A correlation in the Ising antiferromagnet in a field on a three-dimensional net with coordination 4 and 6

The infinite net has sites A, B and C in each cell (x,y,z). The bonds are A–B, A–B(0,−1,0), A–C(−1,0,0), A–C(0,0,−1), B–B(0,0,1), B–C, B–C(0,1,0) and their translates, where a bare letter means cell 0. Each site has a spin + or −, and δᵢⱼ is 1 for equal spins and 0 otherwise, while uᵢ is 1 for + and 0 for −. The Boltzmann weight has a factor (2/3)^δᵢⱼ for each bond and (4/3)^uᵢ for each site. Up to a shift of the energy's zero, that is H = −ΣJσᵢσⱼ − hΣσᵢ with βJ = −0.203 and βh = 0.144. Bound ⟨δᵢⱼ⟩ on sites A and B, averaged over the lattice's symmetries, in any periodic Gibbs state.

Bounds are rounded outwards (lower ones down, upper ones up), and the gaps between them come from the printed numbers.

Averaging over lattice symmetries keeps a state Gibbs. In a Gibbs state any finite set of free sites has Boltzmann probabilities given its boundary (the Dobrushin–Lanford–Ruelle equations), but the boundary's distribution is unknown. So any quantity's average lies between its least and greatest conditional mean, and terms that average to zero by symmetry may be added to it first. The tables give these conditional means, with one boundary state for each distinct row of means, and in each ⟨X⟩ is the wanted average.

Let site 0 = A be free, with the boundary 1 = B, 2 = B(0,−1,0), 3 = C(−1,0,0), 4 = C(0,0,−1). Take X = (δ₀₁ + δ₀₂)/2, Y = u₀ and V = u₃. By symmetry ⟨Y⟩ = ⟨V⟩.
boundary | odds +:− | X | Y | V | X + (1/20)(Y − V) | X − (1/16)(Y − V)
++++ | 64:243 | 64/307 | 64/307 | 1 | 1037/6140 | 0.258
+++− | 16:27 | 16/43 | 16/43 | 1 | 0.341 | 0.411
++−+ | 16:27 | 16/43 | 16/43 | 0 | 0.391 | 0.349
++−− | 4:3 | 4/7 | 4/7 | 0 | 0.600 | 0.536
+−++ | 16:27 | 1/2 | 16/43 | 1 | 0.469 | 371/688
+−+− | 4:3 | 1/2 | 4/7 | 1 | 0.479 | 0.527
+−−+ | 4:3 | 1/2 | 4/7 | 0 | 0.529 | 0.464
+−−− | 3:1 | 1/2 | 3/4 | 0 | 0.538 | 0.453
−−++ | 4:3 | 3/7 | 4/7 | 1 | 0.407 | 0.455
−−+− | 3:1 | 1/4 | 3/4 | 1 | 0.238 | 0.266
−−−+ | 3:1 | 1/4 | 3/4 | 0 | 0.288 | 0.203
−−−− | 27:4 | 4/31 | 27/31 | 0 | 0.173 | 0.075
X + (1/20)(Y − V) is least at ++++, so ⟨X⟩ ≥ 1037/6140. X − (1/16)(Y − V) is greatest at +−++, so ⟨X⟩ ≤ 371/688.

Using every such identity gives a linear program for the boundary states' probabilities. Each row below adds one set of free sites, which replaces any that it contains. Gaps are relative to |⟨δᵢⱼ⟩ − 1/2|, the distance from random states, which is 0.107 at the Monte Carlo estimate ⟨δᵢⱼ⟩ ≈ 0.393.
region added | unknowns | ⟨δᵢⱼ⟩ ≥ | ⟨δᵢⱼ⟩ ≤ | gap | time
each single site | 36 | 0.172 | 0.505 | 311% | 0.02 s
C(−1,0,0), A | 48 | 0.201 | 0.500 | 279% | 0.01 s
C(0,0,−1), A | 72 | 0.252 | 0.497 | 229% | 0.02 s
B(0,−1,0), A | 304 | 0.297 | 0.455 | 148% | 0.08 s
C(0,0,−1), A(1,0,−1), A | 400 | 0.300 | 0.455 | 145% | 0.1 s
B(0,−1,0), A, C | 416 | 0.303 | 0.455 | 142% | 0.1 s
B(0,−1,0), A, C, A(0,0,1) | 1,168 | 0.330 | 0.436 | 99.1% | 2 s
C(0,0,−1), B(0,−1,0), A, C, A(0,0,1) | 1,200 | 0.330 | 0.435 | 98% | 2 s
C(0,0,−1), B(0,−1,0), A, B, C, A(0,0,1) | 1,264 | 0.337 | 0.423 | 80% | 2 s

In row 6, the range is [0.213, 0.627] from one region and its own symmetries alone, [0.247, 0.565] with identities between single sites and [0.303, 0.455] with those between pairs. With the weight (2/3)^(δᵢⱼ) changed to w^(δᵢⱼ), row 6 gives [0.017, 0.461] at w = 1/3, [0.112, 0.451] at w = 1/2, [0.422, 0.469] at w = 4/5 and [0.464, 0.481] at w = 7/8.